The π population of C2 in thiophenol from density matrices under an energy cap

Thiophenol, C₆H₆S, has the SMILES Sc1ccccc1, whose order numbers its heavy atoms. It is held planar, with these (y, z) in Å: S1 (−0.11, 2.84), C2 (−0.06, 1.10), C3 (−1.28, 0.41), C4 (−1.31, −0.98), C5 (−0.13, −1.71), C6 (1.09, −1.03), C7 (1.12, 0.36), H on S1 (1.21, 3.04). The other hydrogens lie on the outer bisectors, with C–H = 1.09 Å. Ĥ is the Coulomb Hamiltonian of 8 π electrons (50 more are frozen) in 7 orbitals: π₁² π₂² π₃² π₄² of Hartree–Fock (RHF) in cc-pVDZ, and the 3 virtual π combinations closest to the STO-3G space. Its rounded integrals define a finite-basis problem, not the continuum one. Energies are in mEh, with totals counted from E(RHF) = −628.248 Eh. The Fock levels are π₁ −523 (24% on C2), π₂ −417 (52% on S1), π₃ −344 (27% on C7), π₄ −303 (35% on S1), π₅ 233, π₆ 237 (33% on C4) and π₇ 461. Percentages are uncertified weights of orbitals on atoms and, below, of vectors in excitations i → a of the RHF determinant (only the largest are listed).

ψ is the lowest of 490 ¹A′ states (in Cs), and A is the π population of C2, the number of electrons in its atomic orbital. Operators are projected on these states. Atomic orbitals are the valence STO-3G functions, projected on the active orbitals and Löwdin-orthogonalized. Enclose ⟨A⟩ in ψ by semidefinite programs over the 665 elements of the one- and two-electron density matrices, given the electron number N, the spin S and an upper bound U on the energy. Bounds are rounded outwards. Widths are taken from the printed bounds; other table entries, intermediate steps and diagnostics use unrounded values.

The one-electron matrix of A has the rounded eigenvalues 0 (×6), 1. Filling the unrounded ones from either end with 4 pairs gives A₋ = 0 ≤ A ≤ A₊ = 2. Shell by shell, RHF gives 2×0.2439 (π₁) + 2×0.0957 (π₂) + 2×0.0003 (π₃) + 2×0.1619 (π₄) ≈ 1.004. Every state has ⟨O†O⟩ ≥ 0 for O ~ aa (D), a†a† (Q) and a†a (G), and ⟨O†O + OO†⟩ ≥ 0 for aaa (T1). For O ~ a†a that keep its spin and spatial symmetry, the eigenstate ψ also obeys 21 Brillouin equations ⟨[Ĥ, O]⟩ = 0 (B) and, being the lowest, stability, ⟨[O†, [Ĥ, O]]⟩ ≥ 0 (St). So ⟨A⟩ lies between the extremes of A over all density matrices that pass these tests and have ⟨Ĥ⟩ ≤ U; no gap is needed. With U = −65.43, from full CI, verified dual solutions give these intervals, whose widths are in units of 0.00819, the distance from RHF's 1.00351 to the uncertified true 1.01170:
conditions | largest block | seconds | energy ≥ | ⟨A⟩ | width
D and occupations ≤ 2 | 28 | 0.41 | −1799 | [A₋, A₊] | 240
DQ | 28 | 0.84 | −283 | [0.51, 1.63] | 140
DQG | 49 | 1.3 | −77 | [0.83, 1.19] | 44
DQG + B | 49 | 1.3 | −77 | [0.968, 1.056] | 11
DQG + T1 | 112 | 4.1 | −67.7 | [0.93, 1.10] | 21
DQG + T1 + B | 112 | 3.1 | −67.7 | [0.996, 1.028] | 3.9

B removes 76% of the DQG width. It cannot raise the energy bound, since the relaxed set is closed under orbital rotations. T1 takes the distance from that bound to U from 11.57 to 2.27, for which a square-root law predicts a width of 0.36×√(2.27/11.57) ≈ 0.16; it is 0.17. Keeping occupations between 0 and 2, DQG + B gives [0.95, 1.07] without D, [0.95, 1.09] without Q and [0.75, 1.40] without G.

On states of this N and S, with the squares O†O sorted by O's spin, the DQG certificates read, with rounded multipliers, A − 0.83 ⪰ 0.00822(U − Ĥ) + squares, whose mean in ψ includes 33% from triplet G, 29% from singlet G and 25% from singlet D; and 1.19 − A ⪰ 0.00808(U − Ĥ) + squares, whose mean in ψ includes 34% from triplet G, 29% from singlet G and 19% from singlet Q. DQG's extreme one-electron density matrices (uncertified) differ most in:
element | of A | at the minimum | in ψ | at the maximum
π₄–π₅ | 0.186 | −0.073 | 0.009 | 0.087
π₁–π₅ | 0.228 | −0.078 | −0.0004 | 0.074
π₄–π₆ | 0.144 | −0.056 | 0.006 | 0.066
π₁–π₆ | 0.177 | −0.060 | −0.001 | 0.057
The minimum has |⟨[Ĥ, O]⟩| = 110 for the rotation of π₁ into π₅, and a violated doublet T1 condition, led by a(π₃) a(π₃) a(π₆). The maximum has |⟨[Ĥ, O]⟩| = 100 for the rotation of π₁ into π₅, and a violated doublet T1 condition, led by a(π₃) a(π₃) a(π₆).

Looser caps give these intervals, beside the extremes over genuine states under the same cap:
cap U | all ¹A′ states (uncertified) | DQG | DQG + B | DQG + B + St
none | – | [A₋, A₊] | [0.01, A₊] | [0.48, 1.69]
0 (RHF) | [0.57, 1.44] | [0.54, 1.48] | [0.87, 1.16] | [0.87, 1.16]
−61.6 (CISD) | [0.91, 1.12] | [0.80, 1.22] | [0.96, 1.07] | [0.96, 1.07]
−65.43 (full CI) | [1.006, 1.017] | [0.83, 1.19] | [0.968, 1.056] | [0.968, 1.056]

Under the RHF and CISD caps, DQG + B gives a narrower interval than perfect knowledge of which density matrices belong to states would. With no cap, B and St leave 60% of DQG's interval, and B alone 99.5%.